A particle in a polyomino of 20 squares

· A · B C · ·
D E F G H I J
K L M N O P ·
· Q R S T · ·

A to T are unit squares. Bound the lowest eigenvalue λ of the continuum −∇² in the lettered region, with ψ = 0 on its walls. Where is the coarse lower bound's slack?

Bounds are rounded outwards (lower ones down, upper ones up). Gaps come from the printed bounds.

Enlarging the region lowers λ, so the enclosing 7×4 box gives λ ≥ π²(1/49 + 1/16) ≥ 0.8182. Rounding it into a disc of the same area 20 also lowers it (Faber–Krahn), so λ ≥ 2.4048²π/20 ≥ 0.9084. Along a wall-to-wall chord of length ℓ, the kinetic energy is at least π²/ℓ² per unit probability. Summed over the axis-parallel chords through a point, 1/ℓ² is 1/49 + 1/16 = 65/784 in E, G and H; 1/36 + 1/16 = 13/144 in L, N and O; 1/16 + 1/16 = 1/8 in Q, S and T; 1/49 + 1/9 = 58/441 in F; 1/36 + 1/9 = 5/36 in M; 1/16 + 1/9 = 25/144 in R; and no less in A, B, C, D, I, J, K and P. So λ ≥ 65π²/784 ≥ 0.8182.

The inscribed 4×3 rectangle EFGHLMNOQRST gives λ ≤ 25π²/144 ≤ 1.714. A better trial state mixes the normalized ground states of three rectangles, each extended by zero: u₁ on EFGHLMNOQRST (4×3, level 1.714), u₂ on DEFGHIKLMNOP (6×2, level 2.742) and u₃ on BCGHNOST (2×4, level 3.085). Where they overlap, (∫uᵢuⱼ, ∫∇uᵢ·∇uⱼ) is (0.758, 1.04) for u₁u₂; (0.534, 0.660) for u₁u₃; (0.526, 0.470) for u₂u₃. These are rounded to the safe side, and ψ = 5u₁ + u₂ + u₃ has ∫ψ² ≥ 40.972 and ∫|∇ψ|² ≤ 66.617, so λ ≤ 1.626.

Hersch's method gives each shared edge its own number p, and adds p∫ψ² over that edge to the energy on one side and −p∫ψ² on the other, which changes nothing in total. Each square then separates into intervals with these Robin coefficients at their ends (∞ at walls), and λ is at least the lowest square's level. The table gives each interval's two coefficients and its ground state, with rounded constants and coordinates measured within the square, and adds up the exact levels, each rounded down.

square | x ends: ground state | y ends: ground state | level ≥
A | (∞, ∞): sin(πx) | (−2.94, ∞): sinh(2.92(1−y)) | 9.869 − 8.545 = 1.324
B | (∞, 0.19): sin(1.68x) | (−1.47, ∞): sinh(1.24(1−y)) | 2.833 − 1.550 = 1.283
C | (−0.19, ∞): sin(1.44(1−x)) | (−1.25, ∞): sinh(0.888(1−y)) | 2.072 − 0.789 = 1.283
D | (∞, −1.21): sinh(0.811x) | (−0.25, ∞): sin(1.39(1−y)) | −0.658 + 1.941 = 1.283
E | (1.21, −0.23): sin(0.724x + 0.54) | (−0.38, 2.94): sin(0.871(1−y) + 0.29) | 0.524 + 0.759 = 1.283
F | (0.23, −0.5): cosh(0.650x + 0.37) | (−0.36, ∞): sin(1.30(1−y)) | −0.422 + 1.692 = 1.270
G | (0.5, 0.23): cos(0.821x − 0.55) | (−0.25, 1.47): sin(0.774(1−y) + 0.48) | 0.673 + 0.598 = 1.271
H | (−0.23, 1.27): sin(0.742(1−x) + 0.53) | (−0.1, 1.25): cos(0.855y + 0.12) | 0.549 + 0.730 = 1.279
I | (−1.27, 2.94): sinh(1.17(1−x) + 0.42) | (0.09, ∞): sin(1.63(1−y)) | −1.366 + 2.644 = 1.278
J | (−2.94, ∞): sinh(2.92(1−x)) | (∞, ∞): sin(πy) | −8.545 + 9.869 = 1.324
K | (∞, −1.5): sinh(1.29x) | (∞, 0.25): sin(1.72y) | −1.659 + 2.942 = 1.283
L | (1.5, −0.54): sin(0.337x + 0.22) | (0.98, 0.38): cos(1.08y − 0.74) | 0.113 + 1.160 = 1.273
M | (0.54, −0.1): cos(0.579x − 0.75) | (0.68, 0.36): cos(0.968y − 0.61) | 0.335 + 0.937 = 1.272
N | (0.1, 0.36): cos(0.654x − 0.15) | (0.7, 0.25): cos(0.918y − 0.65) | 0.428 + 0.842 = 1.270
O | (−0.36, 1.31): sin(0.601(1−x) + 0.43) | (1.09, 0.1): cos(0.955y − 0.85) | 0.361 + 0.912 = 1.273
P | (−1.31, ∞): sinh(0.995(1−x)) | (∞, −0.09): sin(1.51y) | −0.990 + 2.284 = 1.294
Q | (∞, −0.55): sin(1.11x) | (∞, −0.98): sin(0.244y) | 1.234 + 0.059 = 1.293
R | (0.55, −0.07): cos(0.616x − 0.73) | (∞, −0.68): sin(0.949y) | 0.379 + 0.900 = 1.279
S | (0.07, 0.42): cos(0.667x − 0.10) | (∞, −0.7): sin(0.921y) | 0.444 + 0.847 = 1.291
T | (−0.42, ∞): sin(1.25(1−x)) | (∞, −1.09): sinh(0.524y) | 1.551 − 0.275 = 1.276

Hence λ ≥ 1.270, set by F and N. Subdividing tightens this. Each row below uses the optimal p on its grid for the lower bound, and Rayleigh–Ritz with piecewise biquadratic functions for the upper one. Graded parts grow as 1:3:5:… from both ends.

parts per side | numbers p | functions | lower | upper | gap/upper | time
1 | 28 | 57 | 1.275 | 1.373 | 7.1% | 5 ms
2 equal | 136 | 273 | 1.311 | 1.363 | 3.8% | 10 ms
4 equal | 592 | 1185 | 1.334 | 1.359 | 1.8% | 40 ms
8 equal | 2464 | 4929 | 1.346 | 1.357 | 0.81% | 0.1 s
8 graded | 2464 | 4929 | 1.3504 | 1.3559 | 0.41% | 0.2 s
16 graded | 10048 | 20097 | 1.3541 | 1.3558 | 0.13% | 0.9 s

The certificate's 1.270 closes 81% of the gap between Faber–Krahn's 0.9084 and the upper bound 1.3558.

With undivided squares, the best p makes all 20 levels equal, and their Lagrange multipliers act as probabilities. On the best trial state the 20 inequalities have a total slack of 1.3558 − 1.275 ≈ 0.081. The shares, uncertified, are:

square | multiplier | trial probability | slack
N | 19.2% | 20.6% | 0.9%
M | 16.2% | 17.1% | 0.4%
G | 12.7% | 12.2% | 29.7%
O | 9.6% | 9.4% | 16.7%
H | 8.3% | 7.5% | 11.4%
F | 6.7% | 6.8% | 4.8%
L | 5.9% | 5.9% | 9.8%
S | 5.1% | 5.4% | 0.2%
R | 4.5% | 4.8% | 0.1%
E | 3.2% | 2.9% | 8.4%
T | 1.7% | 1.7% | 2.3%
Q | 1.2% | 1.3% | 1.4%
B | 1.3% | 1.0% | 4.1%
I | 1.2% | 0.9% | 2.6%
P | 1.1% | 0.9% | 2.8%
C | 1.1% | 0.8% | 1.6%
K | 0.5% | 0.4% | 1.5%
A | 0.1% | <0.1% | 0.8%
the other two together | 0.4% | 0.4% | 0.5%